A moment bootstrap for the Kondo–Heisenberg model on the tetragonal lattice at n = 1

Spin-½ electrons move on an infinite three-dimensional lattice. Each site i also has a localized spin ½, labelled i′. The bond vectors, in the lattice basis, are of two types:
  α (in the layers): (1,0,0), (0,1,0), with t = 1, J′ = 1
  β (between layers): (0,0,1), with t = 0.3, J′ = 0.09
Each site has six bonds.

  H = Σ_bonds [−t T_ij + J′ S_i′·S_j′] + Σ_sites J_K S_i·S_i′,

with T_ij = Σ_σ (c†_iσ c_jσ + h.c.), q_i = n_i − 1 and S_i the spin at i. Here J_K = 3. There is n = 1 electron per site, and e is the ground-state energy per site. Which families of operators raise the lower bound on e most?

Bounds on e are rounded outwards (lower ones down, upper ones up). Gaps and percentages come from the rounded bounds.

For any operators O_a, the matrix ⟨O_a† O_b⟩ is positive semidefinite. The expectation values (moments) of a ground state averaged over the symmetries of H, particle–hole included, obey this. So the least energy of all symmetric moments that do, and that have the given density, is a lower bound, which a sum of squares certifies. Sites are named by position, so 100 is the site at (1,0,0). The equation of motion
  [c↑(111), H] = −[c↑(011) + c↑(101) + c↑(121) + c↑(211)] − 0.3 [c↑(110) + c↑(112)] + 1.5(S(111′)·σ c(111))↑
suggests which O to try, with σ the Pauli matrices.

Positive density matrices on single bonds, kept throughout, give e ≥ −6.3280. At that optimum the amplitudes g = ⟨c†_i↑ c_j↑⟩ around the unprimed orbital of a site have Σg² = 6 × 0.485² ≈ 1.411, above Pauli's limit ⟨n↑⟩(1 − ⟨n↑⟩) = 0.500 × 0.500 ≈ 0.250. Operators are taken from windows: those of radius 0 to 2, counted in bonds, around the site 000 hold 1, 7 and 25 sites. Taking as O every c_i and c†_i in the largest window gives −4.3572. That optimum has Σg² = 4 × 0.215² + 2 × 0.097² ≈ 0.204. The orbital is empty, spin up, spin down or doubly occupied with probabilities 0.039, 0.461, 0.461 and 0.039, for which Cauchy–Schwarz allows 0.461(√0.039 + √0.039)² ≈ 0.072, so no state has these moments. Adding b_iσ = (2n_i,−σ − 1)c_iσ and S_i′ c_i gives −3.7878. With windows of radius 0, 1 and 2 this bound is −6.3280, −3.9320 and −3.7878.

Upper bounds come from trial states. Uncorrelated sites, filled at random so as to minimize just the on-site terms, have energy −2.25. A Fermi sea among frozen local spins (hardly any net spin) gives e ≤ −2.4361. Separate rods holding 1/2 of the bonds, in matrix-product states of bond dimension 120, give e ≤ −2.7739. A gap is the distance from a lower bound to −2.7739, relative to the energy −2.25 + 2.7739 = 0.5239 gained over the uncorrelated sites.

Each round now tries every remaining family and keeps the best. One-site operators fill the window of radius 2, and the others that of radius 1, which has 6 bonds. Here a pair i, j is a bond; a triple i, j, k is any three connected sites; l is two bonds from i. Adjoints and all spin components are included, and an index may be primed. A ground state also has ⟨[H, O]⟩ = 0, which is tried for number-conserving O of low degree whose equation needs no new moments. Each entry is the rise of the rounded lower bound, in percent of the distance 1.0139 from −3.7878 to the upper bound, and 0 stands for anything under 0.05.
family | new moments at first | round 1 | round 2 | round 3 | round 4 | round 5 | round 6
{n_i, n_i², S_i S_i′, S_i, c†_i c_j} | 228 | 13.3 | 26.0 | kept | kept | kept | kept
{c_i c_i, c_i c_j} | 27 | 0 | 0 | 0 | 0.1 | 0.1 | 0
q_i c_j | 53 | 0.5 | 0.2 | 0.1 | 0.1 | 0.4 | 0.3
S_i c_j | 160 | 23.9 | 9.8 | 3.9 | kept | kept | kept
c†_i c_j c_j | 52 | 0.1 | 0.1 | 0.1 | 0 | 0.2 | 0.2
S_i S_j | 58 | 27.3 | kept | kept | kept | kept | kept
c†_i c_j c_k | 315 | 0 | 0 | 0 | 0.1 | 0.2 | 0.1
c_i c_j c_k | 44 | 0 | 0 | 0 | 0 | 0 | 0
c†_i c_l | 48 | 0 | 0 | 0.8 | 0.5 | 0.3 | 0.2
c_i c_l | 36 | 0 | 0 | 0 | 0 | 0 | 0
S_i c_l | 316 | 0 | 4.8 | 2.3 | 1.9 | kept | kept
⟨[H, O]⟩ = 0 | 0 | no equations | no equations | 0.1 | 0.4 | 0.6 | kept
Once S_i S_j is in, the gain from S_i c_l grows from 0% to 4.8%.

In the ladder each row adds to those above it. The last columns are some uncertified means at one optimum. Sums and limits use their unrounded values.
added | moments | largest matrix | seconds for this solve alone | lower bound | gap | S_i·S_i′ | T_ij on α | S_i′·S_j′ on α | T_ij on β | S_i′·S_j′ on β | Σg² | its Cauchy–Schwarz limit
bonds only | 48 | 10 | <0.1 | −6.3280 | 678% | −0.120 | 1.940 | −0.720 | 1.940 | −0.720 | 1.411 | 0.249
c_i | 54 | 25 | <0.1 | −4.3572 | 302% | −0.551 | 0.860 | −0.416 | 0.390 | −0.416 | 0.204 | 0.072
{b_i, S_i′ c_i} | 104 | 75 | 0.1 | −3.7878 | 194% | −0.312 | 0.753 | −0.606 | 0.266 | −0.606 | 0.150 | 0.218
S_i S_j | 162 | 75 | 0.2 | −3.5115 | 141% | −0.505 | 0.596 | −0.364 | 0.190 | −0.192 | 0.093 | 0.154
{n_i, n_i², S_i S_i′, S_i, c†_i c_j} | 648 | 112 | 1 | −3.2481 | 91% | −0.449 | 0.651 | −0.264 | 0.214 | −0.093 | 0.112 | 0.178
S_i c_j | 762 | 112 | 1 | −3.2088 | 83% | −0.432 | 0.658 | −0.261 | 0.220 | −0.079 | 0.114 | 0.191
S_i c_l | 1084 | 159 | 3 | −3.1900 | 79% | −0.430 | 0.654 | −0.258 | 0.224 | −0.078 | 0.113 | 0.193
⟨[H, O]⟩ = 0 | 1084 | 159 | 3 | −3.1837 | 78% | −0.422 | 0.658 | −0.263 | 0.230 | −0.081 | 0.115 | 0.191
q_i c_j | 1163 | 171 | 4 | −3.1807 | 78% | −0.420 | 0.659 | −0.262 | 0.230 | −0.080 | 0.115 | 0.195
all the others at once | 1677 | 273 | 14 | −3.1759 | 77% | −0.413 | 0.665 | −0.265 | 0.232 | −0.075 | 0.117 | 0.199
A spin with six neighbours has Σ_j S_i·S_j ≥ −2. In the row '{b_i, S_i′ c_i}', the unprimed orbital of a site holds a spin with probability 0.678, which allows −1.356, yet the sum is −2.185. The later rows respect this to 0.01 on that orbital.

From the bound −3.1807 after round 6, leaving out S_i S_j costs 0.2633; {n_i, n_i², S_i S_i′, S_i, c†_i c_j} costs 0.1722; {b_i, S_i′ c_i} costs 0.1493; c_i costs 0.1132; S_i c_j costs 0.0376; S_i c_l costs 0.0233; ⟨[H, O]⟩ = 0 costs 0.0057; q_i c_j costs 0.0030.

The gap 0.4020 of the best bound splits among the terms of H by the difference of their uncertified means:
term | coefficient per site | mean in the bound | in the best trial state | part of the gap
S_i·S_i′ | 3 | −0.4131 | −0.5502 | −0.4113
T_ij on α bonds | −2 | 0.6654 | 0.4305 | 0.4698
S_i′·S_j′ on α bonds | 2 | −0.2647 | −0.1312 | 0.2670
T_ij on β bonds | −0.3 | 0.2322 | 0.0000 | 0.0697
S_i′·S_j′ on β bonds | 0.09 | −0.0753 | 0.0000 | 0.0068

Result: −3.1759 ≤ e ≤ −2.7739, a gap of 77%. The best mean-field energy found, −2.4361, is too high by 0.3378 to 0.7398.